Weighted clusters for a compass-type model on the square-kagome lattice, K = (−1, −1)

Spins 1/2 with Pauli matrices σ = (X, Y, Z) sit on the infinite square-kagome lattice (corner-sharing triangles around squares and octagons). Its 2D cell has six sites (A1, A2, B1 to B4), and B3(0,1) is B3 shifted by (0,1) cells. Each cell's twelve bonds form two symmetry classes:
class 1, K₁ = −1: x-bonds A1–B2, A1–B3(0,1), A2–B2, A2–B3(1,0); y-bonds A1–B1, A1–B4(0,1), A2–B1(1,0), A2–B4 (making a connected net)
class 2, K₂ = −1: z-bonds B1–B2, B1–B3, B2–B4, B3–B4 (making squares)
H = Σ K σᵞᵢσᵞⱼ counts each bond once. Here γ is the bond's own axis. Bound the ground-state energy per site, e.

Bounds are rounded outwards (lower ones down, upper ones up). Gaps and percentages come from the printed numbers.

Let k₁, k₂ be the means of ⟨σᵞσᵞ⟩ over each class. Then e = −(4/3)k₁ − (2/3)k₂. A symmetry that permutes the bonds' axes permutes X, Y and Z with them, by a rotation that includes time reversal if the permutation is odd. A site's half of its bonds splits by axis into anticommuting sums, with norms (1, 1) at A1 and (1, 1) at B1. Their squares add, so e ≥ −(1/3)√(1² + 1²) − (2/3)√(1² + 1²) ≥ −1.4143.

Any state bounds e from above. These repeat a unit along the given cell vectors, perhaps with commuting or disjoint gates on top, so that interval arithmetic can evaluate them on the infinite lattice.
optimized unit | repeated by | e ≤
six unentangled spins | (1,0) (0,1) | −1 + 10⁻⁶
six spins with 12 commuting gates exp(−iθSᶻSᶻ), one a bond, in local axes | (1,0) (0,1) | −1.0691
one 12-site cluster | (1,1) (1,−1) | −1.0895
one 12-site cluster joined by two 4-site gates | (1,0) (0,2) | −1.0958

For Anderson's cluster bound, spread one cell's total couplings, −8 for k₁ and −4 for k₂, over the matching terms in a cluster, to make an operator W. Averaged over its symmetry copies, ⟨W⟩ = 6e in the ground state, so e ≥ λ/6 for its lowest eigenvalue λ. The weights can be tuned, and other terms added with weights that cancel over equivalent places, since neither changes that average. These are six of 48 clusters tried with tuned weights, each the best trade-off of bound and simplicity in its size range, except V, picked as a weaker contrast:
I, A1 with its four neighbours: A1, B1, B2, B3(0,1), B4(0,1)
II, a triangle with four of its six neighbours: A1, B1, B2, B3, B4, A2, A2(−1,0)
III, a class-1 bond with its five neighbours and two further sites: A1, B2, B1, B4, A2, B4(0,1), B3(0,1), B3, A1(0,−1)
IV, a triangle with its six neighbours and one further site: A1, B1, B2, B3, B4, A1(0,−1), A2, A2(−1,0), B3(0,1), B4(0,1)
V, A1 with its four neighbours and six further sites: A1, B1, B2, B3(0,1), B4(0,1), B3, B4, B1(0,1), B2(0,1), A1(0,1), A1(0,−1)
VI, A1 with its four neighbours and eight further sites: A1, B1, B2, B3(0,1), B4(0,1), B3, B4, B1(0,1), B2(0,1), A2, A2(−1,0), A2(0,1), A2(−1,1)

The table has certified lower bounds on e, with the number of free weights in brackets. The gap is from a row's best bound to the best trial state's energy, relative to that energy's magnitude, 1.0958.
cluster | sites | bonds by class | equal weights | tuned weights | added pair terms | added four-site terms | gap | seconds
I | 5 | 4+2 | −1.1548 | none free | none free | none free | 5.4% | <0.1
II | 7 | 6+4 | −1.1667 | −1.1363 (4) | −1.1363 (17) | not run | 3.7% | 0.2
III | 9 | 8+5 | −1.1457 | −1.1254 (11) | −1.1252 (72) | not run | 2.7% | 1
IV | 10 | 10+5 | −1.1239 | −1.1208 (7) | −1.1206 (34) | not run | 2.3% | 1
V | 11 | 8+8 | −1.1723 | −1.1366 (3) | −1.1366 (11) | not run | 3.7% | 1
VI | 13 | 12+8 | −1.1615 | −1.1192 (4) | −1.1192 (17) | not run | 2.1% | 13
On VI, tuned weights close 64% of the gap from −1.1615 and added pair terms none. The 10 sites of IV beat the 11 of V by 0.016.

Number the sites of IV from 1 to 10. Each row's terms share its weight evenly.
for | terms | equal weight | mean in a ground state of that W | tuned weight
k₁ | 1–2, 1–3 | −1.6 | 0.546 | −2.6
k₁ | 1–9, 1–10 | −1.6 | 0.535 | −1.3
k₁ | 2–8, 3–7 | −1.6 | 0.571 | −1.5
k₁ | 4–6, 5–6 | −1.6 | 0.577 | −1.2
k₁ | 4–8, 5–7 | −1.6 | 0.579 | −1.4
k₂ | 2–3 | −0.8 | 0.557 | −1.2
k₂ | 2–4, 3–5 | −1.6 | 0.543 | −1.7
k₂ | 4–5 | −0.8 | 0.538 | −0.6
k₂ | 9–10 | −0.8 | 0.635 | −0.5
Equal weights let k₂ be 0.538 on 4–5 but 0.635 on the equivalent 9–10. Tuning gives these two terms the weights −0.60 and −0.50, and both means become 0.562 in a mixture of the tuned W's lowest states. With these rounded weights, interval Cholesky factorization proves W ≥ −6.7246, so e ≥ −1.1208.

The best lower bound is the table's entry for VI with tuned weights, whose certificate isn't printed. So −1.1192 ≤ e ≤ −1.0958, which is 0.0958 to 0.1192 below the unentangled state's −1. Diagonalizing 12 sites with periods (1,1) (1,−1) gives an uncertified −1.1130.
uncertified mean | optimum of cluster VI | best trial state | difference × coefficient in e
k₁ | 0.5580 | 0.5690 | −0.0147
k₂ | 0.5627 | 0.5058 | 0.0379
The last column adds up to 0.0232, which differs from cluster VI's gap of 0.0234 owing to rounding.

Retuning cluster IV, without added terms, at other values of K₂ gives these bounds, beside its uncertified means:
K₂ | e ≥ | k₁ | k₂
−1.75 | −1.4668 | 0.41 | 0.78
−1.5 | −1.3401 | 0.46 | 0.73
−1.25 | −1.2234 | 0.50 | 0.66
−0.75 | −1.0384 | 0.62 | 0.42
−0.5 | −0.9821 | 0.67 | 0.26
0 | −0.9429 | 0.71 | 0.00
Used as a trial state at another K₂, the original ground state has energy e + ((2/3)k₂)(K₂ + 1), which can't be below that row's bound. Since e ≤ −1.0958, K₂ = −0.75 gives k₂ ≥ (−1.0384 + 1.0958)/(1/6) ≥ 0.344 and K₂ = −1.5 gives k₂ ≤ (−1.3401 + 1.0958)/(−1/3) ≤ 0.733.